Delsarte–Yudin and Cohn–Woo three-point bounds for 72 particles on the sphere S¹³ with the logarithmic repulsion −ln r

N = 72 classical particles lie on the unit sphere in ℝ¹⁴, and r is the chord between two. The energy E sums −ln r over all 2556 pairs, and E₀ is its minimum.

Bounds are rounded outwards (lower ones down, upper ones up). The percentages that pairs and triples leave or close come from the printed bounds.

With t = x·y = 1 − r²/2, a pair has f(t) = −½ ln(2 − 2t). The zonal polynomials of S¹³ are P₁ = t, P₂ = (14t² − 1)/13, P₃ = (16t³ − 3t)/13, P₄ = (96t⁴ − 32t² + 1)/65, … By the addition theorem, each structure factor S_k = 1 + (1/36) Σ_pairs P_k(t) is a sum of squares. For h = Σ c_k P_k,
E = 2592 c₀ − 36 h(1) + Σ_pairs (f − h) + 36 Σ_(k≥1) c_k S_k,
so E₀ ≥ 2592 c₀ − 36 h(1) if h ≤ f and c₁, c₂, … ≥ 0.

Where should h touch f? The uniform moments are ⟨t^j⟩ = 0, 1/14, 0, 3/224, … If S₁ to S_m vanished, a particle's 71 partners would have Σ t^j = 72⟨t^j⟩ − 1 = −1, 29/7, −1, −1/28, … up to j = m. Rule m, the Gauss or Radau quadrature for these sums, puts w partners at each root t of a polynomial. As f's derivatives are nonnegative, its Hermite interpolant there is an h ≤ f. Each has c_k ≥ 0, and proves E₀ ≥ 36 Σ w f. The last column is the rule's own 1 + Σ w P_(m+1)(t), which no real configuration can make negative. All entries are calculated from the unrounded t and w.
m | polynomial | t (w) | f(t) | lower bound | S_(m+1)
1 | 71t + 1 | −0.014 (71) | −0.3536 | −903.8 | −4.4
2 | (t + 1)(245t − 11) | −1 (4.01), 0.045 (66.99) | −0.6931, −0.3236 | −880.46 | −3.7
3 | 399t² + 91t − 22 | −0.375 (21.91), 0.147 (49.09) | −0.5058, −0.2671 | −870.936 | 0.73
At m = 4 the rule needs w = −1.3 at t = −1. Rule 3 has S₅ = 1.6, S₆ = 1.1, S₇ = 0.77, S₈ = 0.98, S₉ = 1.1, and nothing negative up to k = 16, so by duality those degrees add nothing.

For an explicit h of degree 3, round the nodes to −0.4, −0.4, 0.15, 0.15 (doubled where h is tangent). Calculated unrounded and shown to 6 decimals, f's divided differences are
order 0: −0.51481, −0.51481, −0.265314, −0.265314
order 1: 0.357143, 0.453628, 0.588235
order 2: 0.175428, 0.24474
order 3: 0.126021
h = −0.51481 + 0.357143(t + 0.4) + 0.175428(t + 0.4)² + 0.126021(t + 0.4)²(t − 0.15)
= −0.346909 + 0.502526t + 0.257342t² + 0.126021t³
= −0.328527 + 0.526155 P₁ + 0.23896 P₂ + 0.102392 P₃.
Here f − h = (t + 0.4)²(t − 0.15)² f⁽⁴⁾(ξ)/24 ≥ 0, h(1) = 0.53898 and E₀ ≥ −870.95.

Could real particles follow rule 3? Call its shells A, B. The polynomials ℓ_a = Σ ℓ_ak P_k that are 1 on shell a and 0 on the others are 0.2816 − 1.9154 P₁, 0.7184 + 1.9154 P₁. Sums of their products would be uniform averages, so a pair in shell c, at t, would carry 72 Σ ℓ_ak ℓ_bk P_k(t)/n_k − ℓ_a(1)δ_bc − ℓ_b(1)δ_ac triangles with the other sides a and b, where n_k = 1, 14 counts harmonics. The table uses the unrounded t and ℓ.
ab on c | Gram determinant | count
AA on A | 0.472 | 1.899
AB on A | 0.738 | 19.008
BB on A | 0.8 | 30.085
AA on B | 0.738 | 8.482
AB on B | 0.8 | 13.425
BB on B | 0.942 | 34.668
The counts aren't all integers. About one particle, each of its B partners would see others at azimuthal cosines −0.405 (×13.425), 0.128 (×34.668), so (from the unrounded values) their structure factors on S¹² would start 0, 0, 0.22, 0.94, 1.46, 1.

For three distinct particles x, y, z let u = x·y, v = x·z, p = y·z − uv and q = (1 − u²)(1 − v²). The zonal polynomials of the azimuths about x become Q₀ = 1, Q₁ = p, Q₂ = (13p² − q)/12, Q₃ = (5p³ − pq)/4, Q₄ = (85p⁴ − 30p²q + q²)/56, Q₅ = (323p⁵ − 170p³q + 15pq²)/168, … Averaged over triples, M_k[i, j] = 70⟨u^i v^j Q_k⟩ + ⟨u^(i+j) (1 − u²)^k⟩ is positive semidefinite, by the same addition theorem, and the Gram determinant requires q ≥ p². A semidefinite program adds this up to total degree D, and interval arithmetic verifies its bound.
D | moments | nearest shells t (w) with w > 0.06, uncertified | lower bound | seconds
6 | 22 | −0.38 (21.9), 0.15 (49.1) | no gain | 0.1
8 | 40 | −0.38 (21.9), 0.15 (49.1) | no gain | 0.4
10 | 66 | −0.38 (21.9), 0.15 (49.1) | no gain | 0.8
12 | 101 | −0.38 (21.9), 0.15 (49.1) | no gain | 1.7

The best of 450 numerical descents has, numerically, 72 inequivalent sites, with t from −0.566 to 0.304. Its verified energy gives −870.936 ≤ E₀ ≤ −870.504. Random positions average −834.80, so the correlation energy (the amount that the upper bound saves) is 35.70. Pairs alone leave 1.2% of the correlation energy. Triples close 0% of that at D = 6, 0% at D = 8, 0% at D = 10 and 0% at D = 12, leaving 1.2%.